LiH₄⁶⁺ as a bow tie: a lower bound from the local energy, built term by term

An electron moves around these fixed nuclei, with positions (x, y, z) in bohr:
  1: charge 3 at (0, 0, 0)
  2: charge 1 at (0.87, 0.4, 0)
  3: charge 1 at (0.87, −0.4, 0)
  4: charge 1 at (−0.87, 0.4, 0)
  5: charge 1 at (−0.87, −0.4, 0)
E is the ground-state energy. In atomic units, without the constant repulsion between the nuclei, H = −∇²/2 + V, where V is the sum over the nuclei of −(charge)/(distance from the nucleus). Write Δ for ∇².
A variational calculation with many Gaussians gives E ≈ −8.677 (computed). The task is to prove a lower bound without a basis set.

Terms that are alike share a coefficient, and are written as sums:
  Σ is over all the nuclei
  Σ_A is over nucleus 1
  Σ_B is over nuclei 2, 3, 4 and 5
  Σ_K is over the pairs (2, 3) and (4, 5), 0.80 apart
  Σ_L is over the pairs (1, 2), (1, 3), (1, 4) and (1, 5), 0.96 apart
  Σ_T is over the triples (1, 2, 3) and (1, 4, 5)
Inside a sum, a, b and d are the electron's distances from the first, second and third nucleus. So |∇a| = 1 and Δa = 2/a, and c = ∇a·∇b is the cosine of the angle between the directions to the two nuclei. Also r² = x² + y² + z².

The local energy of φ = exp(−S) is
  W = Hφ/φ = V + ΔS/2 − |∇S|²/2.
For any state ψ, integration by parts gives ⟨ψ|H − W|ψ⟩ = ∫|∇ψ − ψ∇φ/φ|²/2 ≥ 0, so E ≥ inf W (Barta's inequality). Here S must be finite inside the region. It may have cusps, but no kink across a surface, which would add a delta function to W. W is concave in the coefficients of S, so optimizing them is a convex problem with one constraint for each configuration, and only a few constraints are active. Adding a multiple of f to S changes W at the rate Δf/2 − ∇S·∇f. It can raise the best bound by at most its coefficient times the sum of these rates, weighted by the active constraints' Lagrange multipliers. Limits are for ε → 0⁺. Where W diverges, the constraint is that its leading coefficient is not negative, and the rates are those of that coefficient. The rates use the printed coefficients. Multipliers and optimized values are only computed. The multipliers add up to 1, apart from those where W diverges, and negligible ones are left out. “Proved” means that W ≥ the bound was verified for all configurations by interval arithmetic on boxes, with 1/r as a coordinate far away, and with each pole bounded through its coefficient. Proved bounds are rounded down, and the gaps and their percentages come from the bounds and E as printed.

Start with S = α Σ_A(a) + β Σ_B(a), a product of orbitals on all the nuclei. W's poles at the nuclei must not be negative, so α ≥ 3 and β ≥ 1. But far away all the ∇a are parallel, so |∇S|² tends to at least 49, and the best bound is only −49/2. S needs each cusp only near its own nucleus.

Each new term comes from a scan of simple ones, with additive constants sized from the variational calculation. Every candidate in turn is added, with all the coefficients roughly optimized, and one is picked by how close its bound comes to the computed E, with a penalty for a long formula. The other candidates shown are sampled afterwards, favouring those that gain, but leaving out any that beat it or nearly tie. Pairs of the candidates shown are tried too, though some may be skipped. A pair is kept only if it looks clearly better than those tried that include the term picked and have no tiny coefficient. The search also tries dropping a term that it added earlier, or changing any additive constant in it. These tries are reported only when they are adopted.

Round 1. About 150 candidates are tried for a term γf, including these:
  f = ln(5 Σ_A(exp(−2.5a)) + Σ_B(exp(−2.5a))).
  f = ln(Σ(1/(1 + a²))), for which, with m for the sum, ∇m = Σ((−2a/(1 + a²)²)∇a), Δm = Σ(8a²/(1 + a²)³ − 6/(1 + a²)²) and Δf = Δm/m − |∇m|²/m².
  f = Σ_K(ab/(a + b)), Δf = Σ_K(2a/(b(a + b)) + 2b/(a(a + b)) + 2c/(a + b) − 2a(2 + c)/(a + b)² − 2b(2 + c)/(a + b)² + 4ab(1 + c)/(a + b)³).
  f = Σ_A(ln(1 + a)), Δf = Σ_A(2/(a(1 + a)) − 1/(1 + a)²).
  f = 1/Σ(1/(1 + a)), for which, with m for the sum, ∇m = Σ((−1/(1 + a)²)∇a), Δm = Σ(2/(1 + a)³ − 2/(a(1 + a)²)) and Δf = 2|∇m|²/m³ − Δm/m².
  f = ln(Σ(exp(−1.5a))), for which, with m for the sum, ∇m = Σ((−1.5 exp(−1.5a))∇a), Δm = Σ((2.25 − 3/a) exp(−1.5a)) and Δf = Δm/m − |∇m|²/m².
With all the coefficients optimized again:
  f | best γ | bound
  ln(5 Σ_A(exp(−2.5a)) + Σ_B(exp(−2.5a))) | −0.62 | −8.80
  ln(Σ(1/(1 + a²))) | no gain (meaning under about 1% of what is left to gain)
  Σ_K(ab/(a + b)) | 1.5 | −12.51
  Σ_A(ln(1 + a)) | 6.1 | −10.30
  1/Σ(1/(1 + a)) | 10 | −9.36
  ln(Σ(exp(−1.5a))) | −1.1 | −9.28
Keep ln(5 Σ_A(exp(−2.5a)) + Σ_B(exp(−2.5a))), so that S = α Σ_A(a) + β Σ_B(a) + γ ln(5 Σ_A(exp(−2.5a)) + Σ_B(exp(−2.5a))).
With γ = −0.62, β = 0.137 and α = 1.556, E ≥ −8.808 is proved, which leaves a gap of 0.13 to the computed E.
At the optimum, the active constraints are:
  (1) (0.41, 0, 0.34), 0.53 from nucleus 1: multiplier 0.96
  (2) (1.07, 0, 0), 0.45 from nuclei 2 and 3: multiplier 0.04
  (3) (ε, 0, 0), on nucleus 1: εW → α − 2.33γ − 3 (to three digits), multiplier 1.1

Round 2. About 150 candidates are tried for a term δf, including these:
  f = Σ_L(b/(0.1 + a)), Δf = Σ_L(2/(b(0.1 + a)) − 2b/(a(0.1 + a)²) − 2c/(0.1 + a)² + 2b/(0.1 + a)³).
  f = Σ_B(ln(1 + a)), Δf = Σ_B(2/(a(1 + a)) − 1/(1 + a)²).
  f = ln(0.2 Σ_A(exp(−3a)) + Σ_B(exp(−3a))).
  f = Σ_T(ln(a + b + d)).
  f = ln(Σ(1/(0.1 + a²))), for which, with m for the sum, ∇m = Σ((−2a/(0.1 + a²)²)∇a), Δm = Σ(8a²/(0.1 + a²)³ − 6/(0.1 + a²)²) and Δf = Δm/m − |∇m|²/m².
  f = Σ_K(1/(0.5 + ab)), Δf = Σ_K(−2a/(b(0.5 + ab)²) − 2b/(a(0.5 + ab)²) − 2c/(0.5 + ab)² + 2a²/(0.5 + ab)³ + 2b²/(0.5 + ab)³ + 4abc/(0.5 + ab)³).
With all the coefficients optimized again:
  f | rates at (1), (2), (3) | weighted sum | best δ | bound
  Σ_L(b/(0.1 + a)) | 24, 5.6, −380 | −390 | −0.00024 | −8.779
  Σ_B(ln(1 + a)) | 0.12, −0.91, 0 | 0.079 | 0.097 | −8.802
  ln(0.2 Σ_A(exp(−3a)) + Σ_B(exp(−3a))) | −0.16, 1.0, −1.4 | −1.7 | −0.0099 | −8.796
  Σ_T(ln(a + b + d)) | −0.822, −2.07, 1.04 | 0.27 | 0.037 | −8.800
  ln(Σ(1/(0.1 + a²))) | 2.6, 2.2, 0 | 2.6 | 0.015 | −8.775
  Σ_K(1/(0.5 + ab)) | −0.33, 0.62, 0 | −0.29 | −0.029 | −8.802
Keep ln(Σ(1/(0.1 + a²))), so that S = α Σ_A(a) + β Σ_B(a) + γ ln(5 Σ_A(exp(−2.5a)) + Σ_B(exp(−2.5a))) + δ ln(Σ(1/(0.1 + a²))).
With δ = 0.02, γ = −0.64, β = 0.148 and α = 1.525, E ≥ −8.777 is proved, which leaves a gap of 0.10.
At the optimum, the active constraints are:
  (1) (0.43, 0, 0.37), 0.57 from nucleus 1: multiplier 0.75
  (2) (0, 0, 0.12), 0.12 from nucleus 1: multiplier 0.18
  (3) (1.08, 0, 0), 0.45 from nuclei 2 and 3: multiplier 0.07

Round 3. About 140 candidates are tried for a term ηf, including these:
  f = Σ_K(1/(a + b)), Δf = Σ_K(−2/(a(a + b)²) − 2/(b(a + b)²) + 4(1 + c)/(a + b)³).
  f = Σ_K(ab/(a + b)).
  f = Σ_L(1/(0.2 + ab)), Δf = Σ_L(−2a/(b(0.2 + ab)²) − 2b/(a(0.2 + ab)²) − 2c/(0.2 + ab)² + 2a²/(0.2 + ab)³ + 2b²/(0.2 + ab)³ + 4abc/(0.2 + ab)³).
  f = x²y²/(0.5 + r²)³, Δf = 2x²/(0.5 + r²)³ + 2y²/(0.5 + r²)³ − 66x²y²/(0.5 + r²)⁴ + 48r²x²y²/(0.5 + r²)⁵.
  f = 1/Σ(a), for which, with m for the sum, ∇m = Σ((1)∇a), Δm = Σ(2/a) and Δf = 2|∇m|²/m³ − Δm/m².
One more from the sample is left out, because its weighted sum of rates is unreliable.
With all the coefficients optimized again:
  f | rates at (1), (2), (3) | weighted sum | best η | bound
  Σ_K(1/(a + b)) | 0.018, 0.22, −0.51 | 0.017 | no gain
  Σ_K(ab/(a + b)) | −0.35, 0.48, −1.7 | −0.30 | −0.069 | −8.757
  Σ_L(1/(0.2 + ab)) | 18, −89, 13 | −1.6 | no gain
  x²y²/(0.5 + r²)³ | 0.33, 0, 0.25 | 0.27 | 0.036 | −8.766
  1/Σ(a) | 0.13, −0.46, 0.22 | 0.030 | 0.82 | −8.762
Keep Σ_K(ab/(a + b)), so that S = α Σ_A(a) + β Σ_B(a) + γ ln(5 Σ_A(exp(−2.5a)) + Σ_B(exp(−2.5a))) + δ ln(Σ(1/(0.1 + a²))) + η Σ_K(ab/(a + b)).
With η = −0.07, δ = 0.02, γ = −0.62, β = 0.16 and α = 1.573, E ≥ −8.759 is proved, which leaves a gap of 0.082.
At the optimum, the active constraints are:
  (1) (0.22, 0.46, 0), 0.51 from nucleus 1: multiplier 0.508
  (2) (0, 0, 0.14), 0.14 from nucleus 1: multiplier 0.22
  (3) (0.46, 0, 0.34), 0.57 from nucleus 1: multiplier 0.18
  (4) (1.08, 0, 0), 0.45 from nuclei 2 and 3: multiplier 0.09
  (5) (1.01, 0.41, 0), 0.14 from nucleus 2: multiplier 0.002

Round 4. About 140 candidates are tried for a term ζf, including these:
  f = y²/(0.5 + r²)², Δf = 2/(0.5 + r²)² − 28y²/(0.5 + r²)³ + 24r²y²/(0.5 + r²)⁴.
  f = Σ_L(b/(1 + a)), Δf = Σ_L(2/(b(1 + a)) − 2b/(a(1 + a)²) − 2c/(1 + a)² + 2b/(1 + a)³).
  f = Σ_B(a²/(1 + a)), Δf = Σ_B(6/(1 + a) − 6a/(1 + a)² + 2a²/(1 + a)³).
  f = ln(Σ(a)), for which, with m for the sum, ∇m = Σ((1)∇a), Δm = Σ(2/a) and Δf = Δm/m − |∇m|²/m².
  f = Σ_L(b/(0.1 + a)).
  f = 1/Σ(a).
The rates are left out, because not all their weighted sums are reliable.
With all the coefficients optimized again:
  f | best ζ | bound
  y²/(0.5 + r²)² | −0.0038 | −8.755
  Σ_L(b/(1 + a)) | −0.0078 | −8.756
  Σ_B(a²/(1 + a)) | 0.13 | −8.751
  ln(Σ(a)) | −0.29 | −8.744
  Σ_L(b/(0.1 + a)) | no gain
  1/Σ(a) | 0.79 | −8.743
Some of their pairs, including the one that looked best, as ζf + κg:
  f | g | best ζ, κ | bound
  Σ_B(a²/(1 + a)) | Σ_L(b/(0.1 + a)) | 0.18, −0.00034 | −8.748
  Σ_B(a²/(1 + a)) | 1/Σ(a) | 0.052, 0.66 | −8.742
  Σ_L(b/(1 + a)) | Σ_B(a²/(1 + a)) | −0.040, 0.20 | −8.732
  Σ_B(a²/(1 + a)) | ln(Σ(a)) | 0.068, −0.22 | −8.742
Keep Σ_L(b/(1 + a)) and Σ_B(a²/(1 + a)), so that S = α Σ_A(a) + β Σ_B(a) + γ ln(5 Σ_A(exp(−2.5a)) + Σ_B(exp(−2.5a))) + δ ln(Σ(1/(0.1 + a²))) + η Σ_K(ab/(a + b)) + ζ Σ_L(b/(1 + a)) + κ Σ_B(a²/(1 + a)).
With κ = 0.2, ζ = −0.04, η = −0.05, δ = 0.01, γ = −0.65, β = 0.07 and α = 1.351, E ≥ −8.735 is proved, which leaves a gap of 0.058.
At the optimum, the active constraints are:
  (1) (0.28, 0.38, 0), 0.47 from nucleus 1: multiplier 0.45
  (2) (0, 0, 0.14), 0.14 from nucleus 1: multiplier 0.21
  (3) (0.43, 0, 0.27), 0.51 from nucleus 1: multiplier 0.2
  (4) (1.37, 0, 0), 0.64 from nuclei 2 and 3: multiplier 0.14

Round 5. About 100 candidates are tried for a term νf, including these:
  f = y²/(0.05 + r²), Δf = 2/(0.05 + r²) − 14y²/(0.05 + r²)² + 8r²y²/(0.05 + r²)³.
  f = z²/√(0.5 + r²), Δf = −7z²/((0.5 + r²)√(0.5 + r²)) + 3r²z²/((0.5 + r²)²√(0.5 + r²)) + 2/√(0.5 + r²).
  f = Σ_K((a − b)²), Δf = Σ_K(12 − 4a/b − 4b/a − 4c).
  f = ln(2 Σ_A(exp(−3a)) + Σ_B(exp(−3a))).
Two more from the sample are left out, because their weighted sums of rates are unreliable.
With all the coefficients optimized again:
  f | rates at (1), (2), (3), (4) | weighted sum | best ν | bound
  y²/(0.05 + r²) | −5.2, 14, 3.2, 0.52 | 1.3 | no gain
  z²/√(0.5 + r²) | 1.2, 0.045, −0.11, 0.65 | 0.62 | 0.0039 | −8.730
  Σ_K((a − b)²) | −2.02, 1.37, 1.83, 1.68 | −0.020 | no gain
  ln(2 Σ_A(exp(−3a)) + Σ_B(exp(−3a))) | 2.4, −9.7, 2.2, 5.5 | 0.25 | 0.10 | −8.722
Keep ln(2 Σ_A(exp(−3a)) + Σ_B(exp(−3a))), so that S = α Σ_A(a) + β Σ_B(a) + γ ln(5 Σ_A(exp(−2.5a)) + Σ_B(exp(−2.5a))) + δ ln(Σ(1/(0.1 + a²))) + η Σ_K(ab/(a + b)) + ζ Σ_L(b/(1 + a)) + κ Σ_B(a²/(1 + a)) + ν ln(2 Σ_A(exp(−3a)) + Σ_B(exp(−3a))).
With ν = 0.1, κ = 0.18, ζ = −0.06, η = −0.044, δ = −0.004, γ = −0.8, β = 0.109 and α = 1.18, E ≥ −8.724 is proved, which leaves a gap of 0.047.
At the optimum, the active constraints are:
  (1) (0.35, 0.37, 0), 0.51 from nucleus 1: multiplier 0.37
  (2) (0, 0, 0.236), 0.24 from nucleus 1: multiplier 0.3
  (3) (0.48, 0, 0.32), 0.58 from nucleus 1: multiplier 0.17
  (4) (1.44, 0, 0), 0.70 from nuclei 2 and 3: multiplier 0.11
  (5) (0, 0, 0.08), 0.080 from nucleus 1: multiplier 0.05

Round 6. About 100 candidates are tried for a term τf, including these:
  f = ln(Σ(1/(1 + a²))).
  f = ln(0.7 Σ_A(exp(−2.5a)) + Σ_B(exp(−2.5a))).
  f = x²/(0.2 + r²)², Δf = 2/(0.2 + r²)² − 28x²/(0.2 + r²)³ + 24r²x²/(0.2 + r²)⁴.
  f = Σ_K(ln(0.5 + (a − b)²)), Δf = Σ_K(4(a − b)/(a(0.5 + (a − b)²)) − 4(a − b)/(b(0.5 + (a − b)²)) + 4(1 − c)/(0.5 + (a − b)²) + 8(a − b)²(c − 1)/(0.5 + (a − b)²)²).
  f = Σ_K((a − b)⁴), Δf = Σ_K(8(a − b)³/a − 8(a − b)³/b + 24(1 − c)(a − b)²).
With all the coefficients optimized again:
  f | rates at (1), (2), (3), (4), (5) | weighted sum | best τ | bound
  ln(Σ(1/(1 + a²))) | −0.28, −0.30, −0.15, 1.7, −1.0 | −0.082 | −0.050 | −8.719
  ln(0.7 Σ_A(exp(−2.5a)) + Σ_B(exp(−2.5a))) | −0.42, −0.019, 0.37, 4.8, −13 | −0.22 | −0.037 | −8.716
  x²/(0.2 + r²)² | −2.9, 15, −3.7, 1.3, 23 | 4.1 | 0.0025 | −8.713
  Σ_K(ln(0.5 + (a − b)²)) | −4.1, 2.6, 3.7, 2.9, 2.8 | 0.35 | 0.0036 | −8.721
  Σ_K((a − b)⁴) | 0.052, 0, 0, 0, 0 | 0.019 | no gain
Keep x²/(0.2 + r²)², so that S = α Σ_A(a) + β Σ_B(a) + γ ln(5 Σ_A(exp(−2.5a)) + Σ_B(exp(−2.5a))) + δ ln(Σ(1/(0.1 + a²))) + η Σ_K(ab/(a + b)) + ζ Σ_L(b/(1 + a)) + κ Σ_B(a²/(1 + a)) + ν ln(2 Σ_A(exp(−3a)) + Σ_B(exp(−3a))) + τx²/(0.2 + r²)².
With τ = 0.0026, ν = 0.14, κ = 0.1, ζ = −0.071, η = −0.06, δ = −0.006, γ = −0.83, β = 0.186 and α = 1.1753, E ≥ −8.714 is proved, which leaves a gap of 0.037.

In all, S = 1.1753 Σ_A(a) + 0.186 Σ_B(a) − 0.83 ln(5 Σ_A(exp(−2.5a)) + Σ_B(exp(−2.5a))) − 0.006 ln(Σ(1/(0.1 + a²))) − 0.06 Σ_K(ab/(a + b)) − 0.071 Σ_L(b/(1 + a)) + 0.1 Σ_B(a²/(1 + a)) + 0.14 ln(2 Σ_A(exp(−3a)) + Σ_B(exp(−3a))) + 0.0026x²/(0.2 + r²)²
gives E ≥ −8.714. The gap is 0.43% of the binding energy, −E.